Delsarte–Yudin and Cohn–Woo three-point bounds for 33 particles on the sphere S⁸ with the Riesz repulsion 1/r⁸

N = 33 classical particles lie on the unit sphere in ℝ⁹, and r is the chord between two. The energy E sums 1/r⁸ over all 528 pairs, and E₀ is its minimum.

Bounds are rounded outwards (lower ones down, upper ones up). The percentages that pairs and triples leave or close come from the printed bounds.

With t = x·y = 1 − r²/2, a pair has f(t) = 1/(2 − 2t)⁴. The zonal polynomials of S⁸ are P₁ = t, P₂ = (9t² − 1)/8, P₃ = (11t³ − 3t)/8, P₄ = (143t⁴ − 66t² + 3)/80, … By the addition theorem, each structure factor S_k = 1 + (2/33) Σ_pairs P_k(t) is a sum of squares. For h = Σ c_k P_k,
E = 544.5 c₀ − 16.5 h(1) + Σ_pairs (f − h) + 16.5 Σ_(k≥1) c_k S_k,
so E₀ ≥ 544.5 c₀ − 16.5 h(1) if h ≤ f and c₁, c₂, … ≥ 0.

Where should h touch f? The uniform moments are ⟨t^j⟩ = 0, 1/9, 0, 1/33, … If S₁ to S_m vanished, a particle's 32 partners would have Σ t^j = 33⟨t^j⟩ − 1 = −1, 8/3, −1, 0, … up to j = m. Rule m, the Gauss or Radau quadrature for these sums, puts w partners at each root t of a polynomial. As f's derivatives are nonnegative, its Hermite interpolant there is an h ≤ f. Each has c_k ≥ 0, and proves E₀ ≥ 16.5 Σ w f. The last column is the rule's own 1 + Σ w P_(m+1)(t), which no real configuration can make negative. All entries are calculated from the unrounded t and w.
m | polynomial | t (w) | f(t) | lower bound | S_(m+1)
1 | 32t + 1 | −1/32 (32) | 0.05526 | 29.1 | −3.0
2 | (t + 1)(93t − 5) | −1 (2.58), 0.054 (29.42) | 0.003906, 0.07796 | 38.0 | −2.2
3 | 69t² + 24t − 5 | −0.494 (8.88), 0.147 (23.12) | 0.01253, 0.1178 | 46.78 | 0.97
At m = 4 the rule needs w = −4.3 at t = −1. Rule 3 has S₅ = 1.8, S₆ = 0.92, S₇ = 0.60, S₈ = 1.1, S₉ = 1.1, and nothing negative up to k = 16, so by duality those degrees add nothing.

For an explicit h of degree 3, round the nodes to −0.5, −0.5, 0.15, 0.15 (doubled where h is tangent). Calculated unrounded and shown to 5 decimals, f's divided differences are
order 0: 0.01235, 0.01235, 0.11973, 0.11973
order 1: 0.03292, 0.16521, 0.56344
order 2: 0.20352, 0.61266
order 3: 0.62945
h = 0.01235 + 0.03292(t + 0.5) + 0.20352(t + 0.5)² + 0.62945(t + 0.5)²(t − 0.15)
= 0.05608 + 0.29938t + 0.73855t² + 0.62945t³
= 0.13814 + 0.47105 P₁ + 0.65649 P₂ + 0.45778 P₃.
Here f − h = (t + 0.5)²(t − 0.15)² f⁽⁴⁾(ξ)/24 ≥ 0, h(1) = 1.7235 and E₀ ≥ 46.7.

Could real particles follow rule 3? Call its shells A, B. The polynomials ℓ_a = Σ ℓ_ak P_k that are 1 on shell a and 0 on the others are 0.2287 − 1.5601 P₁, 0.7713 + 1.5601 P₁. Sums of their products would be uniform averages, so a pair in shell c, at t, would carry 33 Σ ℓ_ak ℓ_bk P_k(t)/n_k − ℓ_a(1)δ_bc − ℓ_b(1)δ_ac triangles with the other sides a and b, where n_k = 1, 9 counts harmonics. The table uses the unrounded t and ℓ.
ab on c | Gram determinant | count
AA on A | 0.025 | −0.024
AB on A | 0.561 | 7.901
BB on A | 0.691 | 15.221
AA on B | 0.561 | 3.034
AB on B | 0.691 | 5.844
BB on B | 0.942 | 16.278
The count is negative for AA on A. About one particle, each of its B partners would see others at azimuthal cosines −0.527 (×5.844), 0.128 (×16.278), so (from the unrounded values) their structure factors on S⁷ would start 0, 0, 0.25, 1.12, 1.7, 0.82.

For three distinct particles x, y, z let u = x·y, v = x·z, p = y·z − uv and q = (1 − u²)(1 − v²). The zonal polynomials of the azimuths about x become Q₀ = 1, Q₁ = p, Q₂ = (8p² − q)/7, Q₃ = (10p³ − 3pq)/7, Q₄ = (40p⁴ − 20p²q + q²)/21, Q₅ = (56p⁵ − 40p³q + 5pq²)/21, … Averaged over triples, M_k[i, j] = 31⟨u^i v^j Q_k⟩ + ⟨u^(i+j) (1 − u²)^k⟩ is positive semidefinite, by the same addition theorem, and the Gram determinant requires q ≥ p². A semidefinite program adds this up to total degree D, and interval arithmetic verifies its bound.
D | moments | nearest shells t (w) with w > 0.06, uncertified | lower bound | seconds
6 | 22 | −0.49 (8.9), 0.15 (23.1) | 46.79 | 0.2
8 | 40 | −0.49 (8.9), 0.15 (23.1) | 46.84 | 0.3
10 | 66 | −0.49 (8.9), 0.15 (23.1) | no gain | 0.9
12 | 101 | −0.49 (8.9), 0.15 (23.1) | no gain | 3.0

The best of 1000 numerical descents has, numerically, 6 kinds of site (8 + 8 + 8 + 4 + 4 + 1), with t from −0.742 to 0.292. Its verified energy gives 46.84 ≤ E₀ ≤ 48.12. Pairs alone leave 2.8% of the upper bound. Triples close 0.7% of that at D = 6, 4.5% at D = 8, 4.5% at D = 10 and 4.5% at D = 12, leaving 2.7%.

At D = 8 the gain over pairs (uncertified) falls to 45% without M₀, 31% without M₁ and 80% without M₂. It stays above 95% without any one of q ≥ p², M₃ and M₄. At D = 10, S₁ to S₅ are 0, 0, 0.0084, 0.96, 1.8 in the relaxed optimum (where 0 means under 10⁻⁴) and 6.1×10⁻⁵, 0.015, 0.0091, 1.1, 1.6 in the trial. On the trial, the certificate's slack comes from penalized triangles (59%), pairs off the contacts (26%), M₂ (9%) and smaller terms (6%). No pair's slack can exceed the gap, so interval bounds on it show that a ground state has every r ≥ 0.74.